Casimir bounds for a Heisenberg magnet in a field on an infinite chain of corner-sharing squares

Site i has spin sᵢ and spin vector Sᵢ (ħ = 1). H is the sum of h over all shifts of the site numbers by multiples of 3. Enclose the ground-state energy per cell, e₀, for
  (a) h = 2S₁·S₂ + S₁·S₃ + 3S₂·S₄ + 2S₃·S₄ − 5(S₁ᶻ + S₂ᶻ + S₃ᶻ), with all spins 3/2
  (b) h = 5S₁·S₂ + 5S₁·S₃ + 2S₂·S₄ + 2S₃·S₄ − 12(S₁ᶻ + S₂ᶻ + S₃ᶻ), with spin 5/2 on site 1; 1/2 on sites 2 and 3

Bounds are rounded outwards (lower ones down, upper ones up). Percentages come from the rounded numbers as printed.

(a) Giving each term its own lowest eigenvalue, e₀ ≥ −105/2. Larger blocks can do better, and the addition of angular momenta solves some of them. Translates of a term count as the same term.

If the spins of two groups of sites add up to p ≥ q, the scalar product of their spin vectors is at least −q(p + 1). Two groups of sites whose spins add up to p and q have, at total spin S, a scalar product of at least [S(S+1) − p(p+1) − q(q+1)]/2. When a block's field μ equals one of its allowed values of S, S(S+1)/2 − μS is least there. Allowing single bonds to take shares of the field, write h as the sum of the left sides in
  3(−S₂ᶻ) ≥ −9/2
  2(−S₃ᶻ) ≥ −3
  S₄·S₂ ≥ −(3/2)·(5/2) = −15/4
  2[S₄·S₂ − (S₂ + S₄)ᶻ] ≥ 2[(2 − 2·(15/4))/2 − 1] = −15/2
  2[S₄·S₃ − (S₃ + S₄)ᶻ] ≥ −15/2
  2S₁·S₂ ≥ −2·(3/2)·(5/2) = −15/2
  S₁·S₃ − (S₁ + S₃)ᶻ ≥ (2 − 2·(15/4))/2 − 1 = −15/4
The shared terms add up: −3 − 2 = −5 for S₂ᶻ; −2 − 2 − 1 = −5 for S₃ᶻ, S₁ᶻ; 1 + 2 = 3 for S₂·S₄. So e₀ ≥ −75/2 = −37.5.

Allowing stars (a site with some of its neighbours), write h as the sum of the left sides in
  S₄·(S₂ + S₃) − (5/2)(S₂ + S₃ + S₄)ᶻ ≥ (35/4 − 15/4 − 12)/2 − 25/4 = −39/4
  S₄·(S₂ + S₅) ≥ −(3/2)·4 = −6
  (1/2)[S₄·(S₂ + S₆) − (5/2)(S₂ + S₄ + S₆)ᶻ] ≥ (1/2)[(35/4 − 15/4 − 12)/2 − 25/4] = −39/8
  (1/2)[S₄·(S₃ + S₅) − (5/2)(S₃ + S₄ + S₅)ᶻ] ≥ −39/8
  (1/2)S₄·(S₂ + S₃ + S₅ + S₆) ≥ −(1/2)·(3/2)·7 = −21/4
Here 1 + 1 + 1/2 + 1/2 = 3 for S₂·S₄; 1 + 1/2 + 1/2 = 2 for S₃·S₄, S₁·S₂; −1·(5/2) − (1/2)·(5/2) − (1/2)·(5/2) = −5 for S₁ᶻ, S₂ᶻ, S₃ᶻ; 1/2 + 1/2 = 1 for S₁·S₃. So e₀ ≥ −123/4 = −30.75. Allowing bipartite blocks (two groups with every bond between them) gains nothing.

For an upper bound, take the state, repeated every six sites, with
  S₅ + S₆ + S₈ + S₉ (spin 6) and S₇ coupled to spin 9/2 up, with scalar product −21/2 and ⟨S₅ᶻ⟩ = ⟨S₆ᶻ⟩ = ⟨S₈ᶻ⟩ = ⟨S₉ᶻ⟩ = 63/44, ⟨S₇ᶻ⟩ = −27/22
  S₄ᶻ = −3/2
In a group of sites at its largest spin p, Sᵢ acts as sᵢ/p times the group's spin, and an inner bond gives sᵢsⱼ. The moments follow from a rule: if spins p and q are coupled to total spin S with Sᶻ = S, the first has the mean z component [S(S+1) + p(p+1) − q(q+1)]/(2S + 2). A bond between separate factors of the state gives ⟨Sᵢᶻ⟩⟨Sⱼᶻ⟩. Two cells give e₀ ≤ [2·(−21/8) − 21/8 + 3·(63/44)·(−3/2) + 2·(63/44)·(−3/2) + 2·(−3/2)·(63/44) + (−3/2)·(63/44) + 3·(−21/8) + 2·(−21/8) − 5·3]/2 = −585/22 ≤ −26.5909.

Hence −30.75 ≤ e₀ ≤ −26.5909, a gap of 16% of the trial energy's depth below the spectrum's mean (at 0). A ring of 6 sites gives −28.761 (uncertified).

(b) Term by term, e₀ ≥ −133/2.

Allowing single bonds to take shares of the field, write h as the sum of the left sides in
  12(−S₂ᶻ) ≥ −6
  2S₄·S₂ ≥ −2·(1/2)·(7/2) = −7/2
  2[S₄·S₃ − 3(S₃ + S₄)ᶻ] ≥ 2[(12 − 35/4 − 3/4)/2 − 9] = −31/2
  5S₁·S₂ ≥ −5·(1/2)·(7/2) = −35/4
  3S₁·S₃ ≥ −3·(1/2)·(7/2) = −21/4
  2[S₁·S₃ − 3(S₁ + S₃)ᶻ] ≥ −31/2
Here −2·3 − 2·3 = −12 for S₁ᶻ, S₃ᶻ; 3 + 2 = 5 for S₁·S₃. So e₀ ≥ −109/2 = −54.5.

Allowing stars, write h as the sum of the left sides in
  (9/10)[S₄·(S₂ + S₃) − (5/2)(S₂ + S₃ + S₄)ᶻ] ≥ (9/10)[(35/4 − 35/4 − 2)/2 − 25/4] = −261/40
  (39/10)[S₁·(S₂ + S₃) − (5/2)(S₁ + S₂ + S₃)ᶻ] ≥ (39/10)[(35/4 − 35/4 − 2)/2 − 25/4] = −1131/40
  (11/10)S₂·(S₁ + S₄) ≥ −(11/10)·(1/2)·6 = −33/10
  (11/10)S₃·(S₁ + S₄) ≥ −33/10
Here 9/10 + 11/10 = 2 for S₂·S₄, S₃·S₄; −(9/10)·(5/2) − (39/10)·(5/2) = −12 for S₁ᶻ, S₂ᶻ, S₃ᶻ; 39/10 + 11/10 = 5 for S₁·S₂, S₁·S₃. So e₀ ≥ −207/5 = −41.4.

Allowing bipartite blocks, write h as the sum of the left sides in
  (24/11)[S₁·(S₂ + S₃) − (5/2)(S₁ + S₂ + S₃)ᶻ] ≥ (24/11)[(35/4 − 35/4 − 2)/2 − 25/4] = −174/11
  (9/11)[S₄·(S₂ + S₅ + S₆) − 2(S₂ + S₄ + S₅ + S₆)ᶻ] ≥ (9/11)[(6 − 35/4 − 15/4)/2 − 4] = −261/44
  (9/11)[S₄·(S₃ + S₅ + S₆) − 2(S₃ + S₄ + S₅ + S₆)ᶻ] ≥ −261/44
  (47/55)(S₁ + S₄)·(S₂ + S₃) ≥ −(47/55)·1·6 = −282/55
  (18/55)[(S₁ + S₄)·(S₂ + S₃) − 5(S₁ + S₂ + S₃ + S₄)ᶻ] ≥ (18/55)[(30 − 30 − 2)/2 − 25] = −468/55
Here 24/11 + 9/11 + 9/11 + 47/55 + 18/55 = 5 for S₁·S₂, S₁·S₃; −(24/11)·(5/2) − (9/11)·2 − (9/11)·2 − (18/55)·10 = −12 for S₁ᶻ; −(24/11)·(5/2) − (9/11)·4 − (9/11)·2 − (18/55)·5 = −12 for S₂ᶻ; −(24/11)·(5/2) − (9/11)·2 − (9/11)·4 − (18/55)·5 = −12 for S₃ᶻ; 9/11 + 47/55 + 18/55 = 2 for S₂·S₄, S₃·S₄. So e₀ ≥ −909/22 ≥ −41.3182.

For an upper bound, take the state, repeated every three sites, with
  S₂ + S₃ (spin 1) and S₁ coupled to spin 3/2 up, with scalar product −7/2 and ⟨S₁ᶻ⟩ = 21/10, ⟨S₂ᶻ⟩ = ⟨S₃ᶻ⟩ = −3/10
This gives ⟨h⟩ = 5·(−7/4) + 5·(−7/4) + 2·(−3/10)·(21/10) + 2·(−3/10)·(21/10) − 12·(3/2) = −38.02.

Hence −41.3182 ≤ e₀ ≤ −38.02, a gap of 8.7% of the trial energy's depth below the spectrum's mean (at 0). A ring of 6 sites gives −39.576.